Exactly solvable pieces for the spin-1 Heisenberg model on a modulated dice lattice, J = (1/2, 1/3, 1, 1/2)

Spins 1 sit on an infinite dice lattice with a periodic pattern of couplings. Its 2D cell has six sites (A1, A2, B1, B2, C1, C2), and B1(1,0) is B1 shifted by (1,0) cells. Each cell's twelve bonds form four symmetry classes:
class 1, J₁ = 1/2: A1–B2, A2–B1 (making dimers)
class 2, J₂ = 1/3: A1–B1, A1–B1(1,0), A2–B2, A2–B2(−1,0) (making chains)
class 3, J₃ = 1: A1–C2, A1–C2(1,0), A2–C1, A2–C1(−1,0) (making chains)
class 4, J₄ = 1/2: A1–C1(0,1), A2–C2(0,−1) (making dimers)
H = Σ J Sᵢ·Sⱼ counts each bond once, with ħ = 1. Bound the ground-state energy per site, e.

Decimal bounds are rounded outwards (lower ones down, upper ones up). Gaps and percentages come from the printed numbers.

Let cₖ be the mean of ⟨S·S⟩ over class k. The classes have 1/3, 2/3, 2/3 and 1/3 bonds per site, so e = (1/6)c₁ + (2/9)c₂ + (2/3)c₃ + (1/6)c₄. An operator inequality on a small piece, averaged over its symmetry copies, constrains c₁, c₂, c₃ and c₄ in any state. Minimizing e under such constraints gives a lower bound. A piece's sites are numbered as listed, and a sum of spins shares its letter with its quantum number.

Single bonds allow −2 ≤ c₁, c₂, c₃, c₄ ≤ 1, so e ≥ −22/9, with the optimum c = (−2, −2, −2, −2).

Stars.
(a) On the three-arm star {A1, B2, C2, C2(1,0)}, K = S₂+S₃+S₄ and T = S₁+K give S₁·K = (1/2)T(T+1) − (1/2)K(K+1) − 1, with minimum −4 at (K, T) = (3, 2) (next −3 at (2, 1), then −2 at (1, 0)). Its bonds 1–2 (class 1) and 1–3, 1–4 (class 3) give c₁ + 2c₃ ≥ −4, which the last optimum's −6 violates.
(b) The three-arm star {A1, C2, C1(0,1), C2(1,0)} has the levels of (a). Its bonds 1–2, 1–4 (class 3) and 1–3 (class 4) give 2c₃ + c₄ ≥ −4, which the last optimum's −6 violates.
(c) On the four-arm star {A1, B1, C2, B1(1,0), C2(1,0)}, K = S₂+S₃+S₄+S₅ and T = S₁+K give S₁·K = (1/2)T(T+1) − (1/2)K(K+1) − 1, with minimum −5 at (K, T) = (4, 3) (next −4 at (3, 2), then −3 at (2, 1)). Its bonds 1–2, 1–4 (class 2) and 1–3, 1–5 (class 3) give 2c₂ + 2c₃ ≥ −5, which the last optimum's −8 violates.
(d) The four-arm star {A1, B2, C2, C1(0,1), C2(1,0)} has the levels of (c). Its bonds 1–2 (class 1), 1–3, 1–5 (class 3) and 1–4 (class 4) give c₁ + 2c₃ + c₄ ≥ −5, which the last optimum's −8 violates.
By (a), (b), (c) and (d), e = (1/18)(c₁ + 2c₃) + (1/18)(2c₃ + c₄) + (1/9)(2c₂ + 2c₃) + (1/9)(c₁ + 2c₃ + c₄) ≥ −2/9 − 2/9 − 5/9 − 5/9 = −14/9, now at c = (−1, −1, −3/2, −1).

Complete multipartite pieces.
(e) On the square {A1, A2, B1, B2} (opposite corners first), K = S₁+S₂, L = S₃+S₄ and T = K+L give K·L = (1/2)T(T+1) − (1/2)L(L+1) − (1/2)K(K+1), with minimum −6 at (K, L, T) = (2, 2, 0) (next −5 at (2, 2, 1)). Its bonds 1–4, 2–3 (class 1) and 1–3, 2–4 (class 2) give 2c₁ + 2c₂ ≥ −6, which the last optimum's −4 satisfies.
They gain nothing, as c = (−1, −1, −3/2, −1) still satisfies all 3 inequalities kept for these pieces. The others are 2c₂ + 2c₃ ≥ −6, from equal weights on the square {A1, A1(1,0), B1(1,0), C2(1,0)} (opposite corners first); and 2c₃ + 2c₄ ≥ −6, from equal weights on the square {A1, A2(0,1), C2, C1(0,1)} (opposite corners first).

Trial states give upper bounds.
Put B1, B2, C1 and C2 down and A1 and A2 up in every cell. Then 2 of 2, 4 of 4, 4 of 4 and 2 of 2 bonds are antiparallel, so c = (−1, −1, −1, −1) and e ≤ −11/9 < −1.2222.
On each antiparallel bond, with i up and j down, now apply exp(−2iθ SˣᵢSʸⱼ), and write s = sin θ, u = cos θ. These gates commute, and a partner of spin S shortens a site's mean spin by u^(2S). Summing 2S over a site's partners gives m = 12 (A1, A2) and 6 (B1, B2, C1, C2). With g = uᵐ⁻¹, a gated bond's ⟨S·S⟩ is multiplied by gᵢgⱼ + s(gᵢ + gⱼ):
  c₁ = −u¹⁶ − su⁵ − su¹¹
  c₂ = −u¹⁶ − su⁵ − su¹¹
  c₃ = −u¹⁶ − su⁵ − su¹¹
  c₄ = −u¹⁶ − su⁵ − su¹¹
At s = 0.12, c ≈ (−1.11697, −1.11697, −1.11697, −1.11697) and e ≤ −1.3651.

Each row keeps the pieces above it, except in the last column. Gaps run from the exact fractions above to the −1.3651 of the gated state, relative to its magnitude.
pieces added | inequalities kept for these pieces (the strongest for each left side) | e ≥ | gap | e ≥ from these and single bonds
single bonds | 8 | −2.4445 | 79% | −2.4445
stars | 28 | −1.5556 | 14% | −1.5556
complete multipartite pieces | 3 | −1.5556 | 14% | −2.0556
The last column also rests on:
  for complete multipartite pieces, e = (4/9)c₃ + (1/12)(2c₁ + 2c₂) + (1/36)(2c₂ + 2c₃) + (1/12)(2c₃ + 2c₄) ≥ −8/9 − 1/2 − 1/6 − 1/2 = −37/18
Of the inequalities kept in all rows together, 24 aren't printed above, as no bound in the table needs them.

So −1.5556 ≤ e ≤ −1.3651. The gated state leaves slack 0.6491 in (a), 0.6491 in (b), 0.5321 in (c) and 0.5321 in (d). Multiplied by 1/18, 1/18, 1/9 and 1/9, that is 19%, 19%, 31% and 31% of the gap of 0.1905. With e ≤ −1.3651, single bonds and the lettered inequalities force c₁ ≤ 0.477; −1.858 ≤ c₂ ≤ −0.142; c₃ ≤ −0.642; c₄ ≤ 0.477.

Varying J₁ alone also uses:
  c₂ + 2c₃ ≥ −4, from equal weights on the three-arm star {A1, B1, C2, C2(1,0)}
  c₁ + 2c₂ + 2c₃ ≥ −6, from equal weights on the five-arm star {A1, B1, B2, C2, B1(1,0), C2(1,0)}
The bound is then a broken line:
J₁ | optimal c | e ≥
0 to 1 | (−1, −1, −3/2, −1) | −25/18 − (1/3)J₁
1 to 2 | (−2, −1, −1, −1) | −19/18 − (2/3)J₁